Cutting planes from counting electrons and coupling spins: 6 electrons in 5 orbitals of CaAs⁻ at 3.85 Å

CaAs⁻, with its nuclei 3.85 Å apart along z. We keep 6 electrons in 5 localized ROHF/def2-SVP orbitals of the triplet, and freeze the other 48. Filled in the mean field: 1 = s(As), 2 = s(Ca). Half filled: 3 = py(As), 4 = pz(As). Empty: 5 = pz(Ca).

H = Σ h_pq E_pq + ½ Σ (pq|rs)(E_pq E_rs − δ_qr E_ps), where E_pq = a_p†a_q + b_p†b_q, and a and b annihilate up and down electrons. Our bounds are for this finite model, defined by these rounded integrals, with h_pq = h_qp, (pq|rs) = (qp|rs) = (rs|pq) and all others zero. All energies are in millihartree.
h11 = −1798, h22 = −757, h33 = −1327, h44 = −1318, h55 = −805, h12 = −39, h14 = 24, h15 = 92, h24 = 104, h25 = −86, h45 = −104
(11|11) = 432, (11|22) = 120, (11|33) = 377, (11|44) = 362, (11|55) = 190, (22|22) = 207, (22|33) = 118, (22|44) = 130, (22|55) = 196, (33|33) = 369, (33|44) = 315, (33|55) = 177, (44|44) = 344, (44|55) = 195, (55|55) = 224
(12|12) = 1, (13|13) = 80, (14|14) = 76, (15|15) = 14, (23|23) = 1, (24|24) = 7, (25|25) = 34, (34|34) = 20, (35|35) = 4, (45|45) = 26
(11|12) = 6, (11|14) = 6, (11|15) = −37, (11|24) = −31, (11|25) = 22, (11|45) = 59, (22|12) = −1, (22|14) = −18, (22|15) = 1, (22|24) = 7, (22|25) = −9, (22|45) = −22, (33|12) = 6, (33|14) = 4, (33|15) = −28, (33|24) = −27, (33|25) = 22, (33|45) = 45, (44|12) = 7, (44|14) = −1, (44|15) = −22, (44|24) = −30, (44|25) = 25, (44|45) = 44, (55|12) = 3, (55|14) = −28, (55|15) = −8, (55|24) = −7, (55|25) = 8, (55|45) = −14
(12|14) = −7, (12|15) = −2, (12|24) = −2, (12|25) = 3, (13|23) = 3, (13|34) = 2, (13|35) = −4, (14|15) = 21, (14|24) = 4, (14|25) = −7, (14|45) = 11, (15|24) = 3, (15|25) = −1, (15|45) = −9, (23|34) = −2, (24|25) = −11, (24|45) = −4, (25|45) = −1, (34|35) = 4

How far can a lower bound on the energy E of the lowest triplet be raised by linear inequalities that can be derived by hand, with no new matrix conditions? The variational 2-RDM (two-electron reduced density matrix) lower bound, or bootstrap, is a semidefinite program. Its unknowns are the one- and two-body moments (expectation values), and it minimizes ⟨H⟩ under conditions that the true state meets. The moments that it finds, the minimizer, need not be those of any state. They can be taken real, and averaged over spin rotations and the changes of orbitals' signs that leave H unchanged. For an open shell, averaging over rotations makes the program smaller but the bound weaker. We start with the sum rules ⟨N⟩ = 6, ⟨E_pq N⟩ = 6⟨E_pq⟩ and ⟨S²⟩ = 2, and with ⟨O†O⟩ ≥ 0 for every O that removes two electrons (the P condition), adds two (Q) or moves one (G). At each step we try several further conditions, and keep the cheapest that gains at least half as much as the best.

For orbital 1, say, α1 = a1†a1, β1 = b1†b1, n1 = E11, m1 = 2 − n1, q1 = n1 − 1, S1 is its spin, and z1, s1 and d1 project on zero, single and double occupation. A configuration lists the number of electrons in each orbital. The upper bound comes from a trial state, here the lowest triplet eigenvector, at −4537.943. Its main configurations, with their weights rounded down, are 22110 98.6%, 20112 0.82%, 20121 0.16%, 21111 0.15%, 21120 0.06%, 11121 0.04%. Numbers are computed in floating point unless they are called proved. Proved bounds are rounded outwards. Unproved energies and gains can be off by 1 in their last digit, as we round them so that they add up. Working uses the printed numbers, an expectation value given without working uses the unrounded moments, and a 0 may be a small number rounded.

Step 1. P, Q and G give −4539.168, which leaves a gap of 1.225. We show a few of the moments, rounded, in units of 10⁻⁴. We mostly pick ones that differ a lot from the trial state's, or that a test below depends on.
moment | meaning | trial state | minimizer
z2 | s(Ca) empty | 99 | 116
q3n5 | excess electrons in py(As) times electrons in pz(Ca) | 0 | 81
S2·S3 | spin correlation of s(Ca) and py(As) | 6 | 45
S3·S5 | spin correlation of py(As) and pz(Ca) | 6 | 32
E51 | an electron from s(As) to pz(Ca) | −18 | −3
E53² | a pair from py(As) to pz(Ca) | 0 | −3
E41E51 | electrons from s(As) to pz(As) and from s(As) to pz(Ca) | −209 | −366
Against the trial state, the minimizer changes the terms of H that move no electrons by +1.99. Among the others, it saves most on moving two electrons from s(As) to pz(As) and pz(Ca) (−0.66), then an electron from s(As) to pz(Ca) (−0.59), then a pair from s(Ca) to pz(Ca) (−0.46).

To find the numbered tests, we scan thousands of simple inequalities at the minimizer, and pick a few that it breaks, favouring short ones with a large estimated gain. For contrast, we sometimes add one that it meets.

(1) While py(As) holds one electron, the other orbitals have spin ½ or 3/2, to make 1 in all. Then S3·S = ½(S² + S3² − (S − S3)²) is 1 or −½. So S3·S ≤ s3.
⟨S3·S⟩ = ⟨¾ s3 + S1·S3 + S2·S3 + S3·S4 + S3·S5⟩ = ¾(9968) + 2 + 45 + 2484 + 32 = 10039
⟨s3 − S3·S⟩ = 9968 − 10039 = −71, which is impossible. The trial state gives 1.1.

(2) An orbital that is empty or doubly occupied acts as a spin ½ (Anderson's pseudospin), which adding a pair flips. W = ¼[(n3 − 1)(n5 − 1) − (E35² + E53²)] is a product of the pseudospins of py(As) and pz(Ca). It is ¼ or −¾ if neither is singly occupied, and otherwise 0. So W ≤ ¼(1 − s3).
⟨¼(1 − s3) − W⟩ = ⟨¼ + ¼ q3 − ¼ s3 − ¼ q3n5 + ½ E53²⟩ = 2500 + ¼(−6) − ¼(9968) − ¼(81) + ½(−3) = −15.25, which is impossible. The trial state gives 0.

(3) The spin of py(As) can couple to s(Ca) only while that holds one electron, and S2·S3 is −¾ in a singlet and ¼ in a triplet. So S2·S3 ≤ ¼ s2.
⟨¼ s2 − S2·S3⟩ = ¼(26) − 45 = −38.5, which is impossible. The trial state gives 0.8.

A condition's cost is its number of Lagrange multipliers: one for an equation or inequality, and r(r + 1)/2 for each spin block with r rows, which makes 1000 for P, Q and G. Its gain is the rise in the bound when we add it and solve again.
condition | cost | gain
(1) alone | 1 | 0.141
(2) alone | 1 | 0.024
(3) alone | 1 | 0.047
(1), (2) and (3) | 3 | 0.155
(1) for every choice of orbitals | 5 | 0.153
(2) for every choice of orbitals | 20 | 0.024
(3) for every choice of orbitals | 20 | 0.124
We keep (1) alone, and the gap falls to 1.084.

Step 2.
moment | meaning | trial state | minimizer
m2q4 | holes in s(Ca) times excess electrons in pz(As) | 44 | 11
q3n5 | excess electrons in py(As) times electrons in pz(Ca) | 0 | 57
S2·S3 | spin correlation of s(Ca) and py(As) | 6 | −13
S2·S4 | spin correlation of s(Ca) and pz(As) | −2 | 14
E41E51 | electrons from s(As) to pz(As) and from s(As) to pz(Ca) | −209 | −365

(4) X = α3 + β3 − α5 takes integer values, so X(X − 1) ≥ 0.
⟨½X(X − 1)⟩ = ⟨α5 + α3β3 − α3α5 − β3α5⟩ = 128 + 10 − 85 − 71 = −18, which is impossible. The trial state gives 0.

(5) Let T = S1 + S2 + S3, the spin of s(As), s(Ca) and py(As), and X = s3 − s1 − s2. If just 3 is singly occupied, X = 1 and a spin is left over, so T² ≥ ¾. Otherwise X ≤ 0. So T² ≥ ¾X.
⟨T² − ¾X⟩ = ⟨(3/2) s1 + (3/2) s2 + 2 S1·S2 + 2 S1·S3 + 2 S2·S3⟩ = (3/2)(7) + (3/2)(22) + 2(−2) + 2(2) + 2(−13) = 17.5, so it holds. The trial state gives 72.

(6) W = ¼[(n2 − 1)(n4 − 1) + (E24² + E42²)] is a product of the pseudospins of s(Ca) and pz(As). It is ¼ or −¾ if neither is singly occupied, and otherwise 0. So W ≤ ¼(1 − s4).
⟨¼(1 − s4) − W⟩ = ⟨¼ − ¼ q4 − ¼ s4 + ¼ m2q4 − ½ E42²⟩ = 2500 − ¼(32) − ¼(9956) + ¼(11) − ½(24) = −6.25, which is impossible. The trial state gives 6.9. Mixing in 6.25/13.15 ≈ 48% of the trial state would repair it, so alone it can close at most that much of the gap.

(7) The spin of pz(As) can couple to s(Ca) only while that holds one electron. So S2·S4 ≤ ¼ s2.
⟨¼ s2 − S2·S4⟩ = ¼(22) − 14 = −8.5, which is impossible. The trial state gives 9. So alone it can close at most 8.5/17.5 ≈ 49% of the gap.

A triangle inequality says that the probabilities of an occupation pattern on three spin orbitals and of its opposite have a nonnegative sum.
condition | cost | gain
(4) alone | 1 | 0.031
(6) alone | 1 | 0.005
(7) alone | 1 | 0.008
(3) alone | 1 | 0.000
(4) for every choice of orbitals | 20 | 0.031
(6) for every choice of orbitals | 20 | 0.012
(7) for every choice of orbitals | 20 | 0.013
(3) for every choice of orbitals | 20 | 0.013
(5) for every choice of orbitals | 30 | 0.000
all triangle inequalities | 240 | 0.037
The last addition has cut the gain of (3) from 0.047 to 0.000. We keep (4) alone, and the gap falls to 1.053.

Step 3.
moment | meaning | trial state | minimizer
d5 | pz(Ca) doubly occupied | 85 | 117
S2·S3 | spin correlation of s(Ca) and py(As) | 6 | −26
S3·S5 | spin correlation of py(As) and pz(Ca) | 6 | 34
E54² | a pair from pz(As) to pz(Ca) | 2 | −39
E41E51 | electrons from s(As) to pz(As) and from s(As) to pz(Ca) | −209 | −368

(8) W = S4·S5 − 3 S3·S5 vanishes unless pz(Ca) has an unpaired electron. If only orbital 4 has one too, W ≥ −¾, and if only 3 has, W ≥ −¾. If both have, W is −½ in the quartet and ½ ± ½√13 in the doublets. So, rounding down, W ≥ −(11/8) s5.
⟨(11/8) s5 + S4·S5 − 3 S3·S5⟩ = (11/8)(18) + (−1) − 3(34) ≈ −78, which is impossible. The trial state gives 33. So alone it can close at most 78/111 ≈ 70% of the gap.

(9) W = ¼[(n4 − 1)(n5 − 1) − (E45² + E54²)] is a product of the pseudospins of pz(As) and pz(Ca). It is ¼ or −¾ if neither is singly occupied, and otherwise 0. So W ≤ ¼(1 − s4).
⟨¼(1 − s4) − W⟩ = ⟨¼ + ¼ q4 − ¼ s4 − ¼ q4n5 + ½ E54²⟩ = 2500 + ¼(26) − ¼(9961) − ¼(19) + ½(−39) = −8, which is impossible. The trial state gives 11.6. So alone it can close at most 8/19.6 ≈ 41% of the gap.

condition | cost | gain
(8) alone | 1 | 0.004
(9) alone | 1 | 0.020
(9) for every choice of orbitals | 20 | 0.024
(7) for every choice of orbitals | 20 | 0.012
(8) for every choice of orbitals | 60 | 0.005
all triangle inequalities | 240 | 0.006
We keep (9) alone, and the gap falls to 1.033.

One more scan finds no promising inequality that differs much from the earlier tests, so we stop.

Erdahl's T1 condition is ⟨O†O + OO†⟩ ≥ 0 for any sum O of products of three annihilators. The three-body terms cancel. T2 is like T1, but for products of a creator followed by two annihilators. T2′ extends T2 by letting each of its two squares add its own single annihilators, on any of the same orbitals, to O.
These three additions cost 3, and close 16% of the gap. Leaving out each addition in turn would lose 0.147, 0.051 and 0.020. For comparison, P, Q and G would leave 0.390 with all of T1 at a cost of 875, or 0.008 with all of T2′ at a cost of 10455. On top of all of T2′, our inequalities would add next to nothing.

For the member of the multiplet with Sz = S, which S₊ annihilates, instead of the average over rotations, P, Q and G alone would cost 2795 and leave an energy gap of 0.005.

For the conditions that we kept, the Lagrange multipliers write H as a constant plus terms with nonnegative expectation values (a sum-of-squares certificate, too long to print). Rounding them and the trial state, checking in exact arithmetic and rounding the result outwards proves −4538.976 ≤ E ≤ −4537.942.
Evaluating the certificate in the trial state shows where the remaining gap is, rounded so as to add up: 0.007 in P, 0.271 in Q, 0.706 in G, 0.003 in (1) and 0.046 in (9). The other condition has under 0.001.